Bottom of the lowest band, from local energies, in an oblique lattice with plane group p1

A particle in the infinite continuum has H = −∇² + V, where

V = 0.1 C₁ − 0.1 C₂ − 0.05 C₃
C₁ = sin x
C₂ = sin y
C₃ = sin(x + y)

The coordinates are the phases bᵢ·r of the cell's reciprocal basis, so ∇² = ∂x² + 0.5∂x∂y + 1.25∂y², with energies in units of ħ²b₁²/2m. Reciprocal vectors G = (h, j) have integer entries, and |G|² = h² + 0.5hj + 1.25j². Bound the least energy E₀, which is measured from V's mean.

Bounds and percentage ranges are rounded outwards (lower limits down, upper ones up). Percentages come from the printed numbers.

Term by term V ≥ −(0.1×1 + 0.1×1 + 0.05×1) = −0.25, and subdividing the cell proves V ≥ v = −0.221. To improve on E₀ ≥ −0.221, write H = (∇ + ∇S)†·(∇ + ∇S) + ε, with S real and periodic. Here ε = V + ∇²S − |∇S|² is the local energy of exp(−S). The first term is nonnegative and annihilates exp(−S), so min ε ≤ E₀ ≤ max ε (Barta).

Build S from C₁, C₂ and C₃. Each symmetrized wave C below has −∇²C = tC, so its coefficient in ∇Cᵢ·∇Cⱼ is that in CᵢCⱼ times (tᵢ + tⱼ − t)/2.

wave | t | size at most
C₁ | 1 | 1
C₂ | 1.25 | 1
C₃ | 2.75 | 1
C₄ = cos x | 1 | 1
C₅ = cos y | 1.25 | 1
C₆ = cos(x − y) | 1.75 | 1
C₇ = cos(x + y) | 2.75 | 1
C₈ = cos 2x | 4 | 1
C₉ = cos 2y | 5 | 1
C₁₀ = cos(2x + y) | 6.25 | 1
C₁₁ = cos(x + 2y) | 7 | 1
C₁₂ = cos(2x + 2y) | 11 | 1

C₁² = 1/2 − (1/2) C₈, so |∇C₁|² = 1/2 + (1/2) C₈
C₁C₂ = (1/2) C₆ − (1/2) C₇, so ∇C₁·∇C₂ = (1/8) C₆ + (1/8) C₇
C₁C₃ = (1/2) C₅ − (1/2) C₁₀, so ∇C₁·∇C₃ = (5/8) C₅ + (5/8) C₁₀
C₂² = 1/2 − (1/2) C₉, so |∇C₂|² = 5/8 + (5/8) C₉
C₂C₃ = (1/2) C₄ − (1/2) C₁₁, so ∇C₂·∇C₃ = (3/4) C₄ + (3/4) C₁₁
C₃² = 1/2 − (1/2) C₁₂, so |∇C₃|² = 11/8 + (11/8) C₁₂

For S = s₁C₁ + s₂C₂ + s₃C₃, ε has mean −0.5 s₁² − 0.625 s₂² − 1.375 s₃², and its terms include C₁ times 0.1 − s₁, C₂ times −0.1 − 1.25 s₂ and C₃ times −0.05 − 2.75 s₃.

The coefficients 0.1, −0.08 and −1/55 would make ∇²S cancel V. Tuned for a term-by-term estimate, S = 0.1 C₁ − 0.08 C₂ − 0.018 C₃ gives
ε = −0.0094455 − 0.0005 C₃ − 0.00216 C₄ + 0.00225 C₅ + 0.002 C₆ + 0.002 C₇ − 0.005 C₈ − 0.004 C₉ + 0.00225 C₁₀ − 0.00216 C₁₁ − 0.0004455 C₁₂.
The waves add up to at most 0.022766 in size, so E₀ ≥ −0.03222.

Tuned for the true minimum, S = 0.088 C₁ − 0.072 C₂ − 0.019 C₃ gives
ε = −0.007608375 + 0.012 C₁ − 0.01 C₂ + 0.00225 C₃ − 0.002052 C₄ + 0.00209 C₅ + 0.001584 C₆ + 0.001584 C₇ − 0.003872 C₈ − 0.00324 C₉ + 0.00209 C₁₀ − 0.002052 C₁₁ − 0.000496375 C₁₂.
At (0, π), ε ≈ −0.02667, and subdivision proves −0.02856 ≤ ε ≤ 0.0212 everywhere.

Since min ε is concave in S, it can be maximized numerically, and then proved by subdivision. The listed waves join S in order of their terms' sizes in the last ε above. The shortfall is measured from the upper end of −0.009429 ≤ E₀ ≤ −0.009428, which Ritz's method and a Schur complement give in 423 fully symmetric functions (the ground state is positive, so it has that symmetry).

waves in S | rounded coefficients of C₁, C₂, C₃ | E₀ ≥ | relative shortfall | time
C₁, C₂ and C₃ | 0.089, −0.073, −0.020 | −0.02836 | 201% | 61 ms
+ C₈, C₉ | 0.098, −0.079, −0.018 | −0.01793 | 90% | 51 ms
+ C₄, C₅, C₁₀ | 0.100, −0.080, −0.018 | −0.01302 | 38% | 68 ms
+ C₆, C₇, C₁₁, C₁₂ | 0.100, −0.080, −0.018 | −0.01009 | 7.0% | 70 ms
+ 12 more from the previous row's ε | 0.100, −0.080, −0.018 | −0.00989 | 4.9% | 0.2 s
+ 24 more from the previous row's ε | 0.100, −0.080, −0.018 | −0.00974 | 3.3% | 0.4 s

Add one wave to C₁, C₂ and C₃ and optimize again, for six of the nine others. C₄ with a rounded coefficient of −0.0072 gives E₀ ≥ −0.02253 (removing 31% of the shortfall), C₅ with 0.0061 gives −0.02245 (31%), C₈ with −0.0023 gives −0.02160 (36%), C₉ with −0.0017 gives −0.02226 (32%), C₁₀ with 0.0012 gives −0.02243 (31%) and C₁₁ with −0.0011 gives −0.02254 (31%).

Second-order perturbation theory gives −0.1²×(1/2)/1 − 0.1²×(1/2)/1.25 − 0.05²×(1/2)/2.75 ≈ −0.009455, which is provably too low, by 0.27% to 0.29% of |E₀|.